A random-field ferromagnet on the kagome lattice, repeating every 18 sites

The infinite kagome lattice consists of the integer points (x, y) with x and y not both even, with metric R² = x² + xy + y². Spins σ = ±1 have H = −Σ J σσ′ − Σ η σ, with bonds on the pairs at R² = 1. The couplings have periods (6,0) and (0,4). A cell's sites are a (1,0), b (3,0), c (5,0), d (0,1), e (1,1), f (2,1), g (3,1), h (4,1), i (5,1), j (1,2), k (3,2), l (5,2), m (0,3), n (1,3), o (2,3), p (3,3), q (4,3), r (5,3). Two letters name a bond, which may cross into the next cell. Unless listed, J = 1 and η = 0.

Sample 1: η = −1 on d, f, m, p; η = 1 on q, r; η = −2 on a, b, e, k; η = 2 on h, i, l; η = −4 on g, o; η = 4 on c.
Sample 2: η = −1 on f, n; η = 1 on g, h, i; η = −2 on a; η = 3 on b, c; η = −4 on m, q; η = 4 on l.
Sample 3: η = −1 on e, i; η = 1 on c, j, k; η = −2 on m, p, q; η = 2 on g; η = −3 on b; η = 3 on d; η = −4 on r; η = 4 on f, o.
Sample 4: η = −1 on p, q; η = 1 on a; η = −2 on g; η = 2 on l; η = 3 on h; η = −4 on d, n; η = 4 on b, i, m, r.

Bound each sample's ground-state energy per cell, E₀, over all configurations of the infinite lattice.

Per cell, E = −S + 2W, where S is the sum of the strengths |J| and |η|, and W is that sum over the broken (positive) terms. A path of bonds between opposite fields, written [a…b], must break a bond or an end's field. If such paths are weighted so that those through each term add to at most its strength, their total weight is at most W. Those tried here repeat no letter and have at most 6 terms.

Sample 1 has S = 68. Its shortest candidates have 3 terms ([bq], [cm], [di], [dl], [gh], [hk], [mr], [pq]), and the best weights give W ≥ 5. Breaking gh, hk, d, m, q in every cell (a single letter is a field) would pay for these, but gives [adl] no break. Allowing up to 4, 5 terms (44, 156 candidates) gives 7, 8.
The certificate puts weight 1 on [bq], [di], [gh], [hk], [mr], [edl], [lqp], [cmjf]. So E₀ ≥ −68 + 2·8 = −52.
Setting σ = +1 only on c, h, i, l, q, r breaks bq, cm, di, dl, gh, hk, mr, pq, so W = 8 and E₀ = −52. The shortest paths proved 63% of W.

Sample 2 has S = 61. Its shortest candidates have 3 terms ([bf], [bq], [cm], [fg], [lq]), and the best weights give W ≥ 4. Breaking bq, cm, lq, f in every cell would pay for these, but gives [adl] no break. Allowing up to 4, 5, 6 terms (20, 77, 260 candidates) gives 8, 11, 12.
The certificate puts weight 1 on [bq], [cm], [lq], [adi], [crq], [lrm], [aokg], [bfjn], [chgf], [hkpq], [bponm], [ldejm]. So E₀ ≥ −61 + 2·12 = −37.
Setting σ = +1 on the whole cell breaks a, f, m, n, q, so W = 12 and E₀ = −37. The shortest paths proved 33% of W. A ground state can break terms with spare strength only at zero density, and here these are ae, an, bg, ci, ef, hi, il, l.

Sample 3 has S = 67. Its shortest candidates have 3 terms ([bf], [bg], [ci], [cm], [cr], [de], [di], [ef], [ej], [jm], [kp], [op]), and the best weights give W ≥ 8. Breaking bf, bg, jm, kp, op, c, e, i in every cell would pay for these, but gives [dlq] no break. Allowing up to 4, 5 terms (45, 137 candidates) gives 10, 12.
The certificate puts weight 1 on [bf], [bg], [ef], [jm], [op], [cmr], [dlr], [ihk], [mno], [okp], [dilq], [ghcr]. So E₀ ≥ −67 + 2·12 = −43.
Setting σ = −1 only on b, l, m, p, q, r breaks bf, bg, cm, cr, dl, il, jm, kp, mn, op, e, i, so W = 12 and E₀ = −43. The shortest paths proved 67% of W. Strength is spare on ad, ae, an, ao, bp, bq, ci, de, ej, fg, fj, gk, jn, pq, qr, b, d, f, o, q, r.

Sample 4 has S = 70. Its shortest candidates have 3 terms ([ad], [an], [bg], [bp], [bq], [di], [dl], [gh], [lq], [mn], [qr]), and the best weights give W ≥ 8. Breaking bg, bp, di, dl, gh, mn, a, q in every cell would pay for these, but gives [bfg] no break. Allowing up to 4, 5, 6 terms (32, 90, 275 candidates) gives 9, 11, 12.
The certificate puts weight 1 on [ad], [bg], [bp], [dl], [di], [gh], [mn], [qr], [mjn], [bfed], [bqpon], [hkoan]. So E₀ ≥ −70 + 2·12 = −46.
Setting σ = +1 on the whole cell breaks d, g, n, p, q, so W = 12 and E₀ = −46. The shortest paths proved 67% of W. Strength is spare on ae, ch, ci, cm, cr, ej, fg, fj, gk, hi, il, kp, lq, lr, mr, h, i, l, m, r.

All this took 0.2 s, with the cell's paths already listed.